Matching powers in a factorization for a sextic double well

A particle on the line has H = −d²/dx² + V with V = 9x⁶/4 + 3x⁴ − 3x³/2 − 7x²/2 − x (ħ²/2m = 1). E₀ is its lowest energy. Choose the factorization so as to cancel as much of V as possible. Does it give E₀ exactly?

Bounds are rounded outwards (lower ones down, upper ones up). Percentages come from the rounded numbers as printed.

For real W(x), integrating ‖ψ′ + Wψ‖² by parts gives H = A†A + U, with A = d/dx + W and U = V + W′ − W². As A†A ≥ 0, E₀ ≥ inf U, and a number lies under U if the difference can be written with no negative term. Take W = ax³ + bx² + kx + s, and cancel the coefficients in U of
  x⁶: 9/4 − a² = 0, take a = 3/2
  x⁵: −2ab = −3b = 0, so b = 0
  x⁴: −2ak − b² + 3 = 3 − 3k = 0, so k = 1
  x³: −2as − 2bk − 3/2 = −3s − 3/2 = 0, so s = −1/2

With W = 3x³/2 + x − 1/2,
  W′ = 9x²/2 + 1 and W² = 9x⁶/4 + 3x⁴ − 3x³/2 + x² − x + 1/4
  U = 3/4
is constant. A annihilates χ = exp(−∫W), and χ = e^(−3x⁴/8 − x²/2 + x/2) has finite energy. So E₀ = 3/4 exactly.

For comparison: take ψ = φ = e^(−4(x − 1/4)²/3), so that ψ′/φ = 2/3 − 8x/3. Averaging over the normalized φ², x is Gaussian with mean 1/4 and variance 3/16, so ⟨x⟩ = 1/4, ⟨x²⟩ = 1/4, ⟨x³⟩ = 5/32, ⟨x⁴⟩ = 23/128 and ⟨x⁶⟩ = 107/512. Then
  kinetic = ⟨64x²/9 − 32x/9 + 4/9⟩ = 16/9 − 8/9 + 4/9 = 4/3
  potential = ⟨9x⁶/4 + 3x⁴ − 3x³/2 − 7x²/2 − x⟩ = 963/2048 + 69/128 − 15/64 − 7/8 − 1/4 = −717/2048
and E₀ ≤ 4/3 − 717/2048 = 6041/6144 < 0.984. That is too high by 8.5% of the zero-point energy (2.76).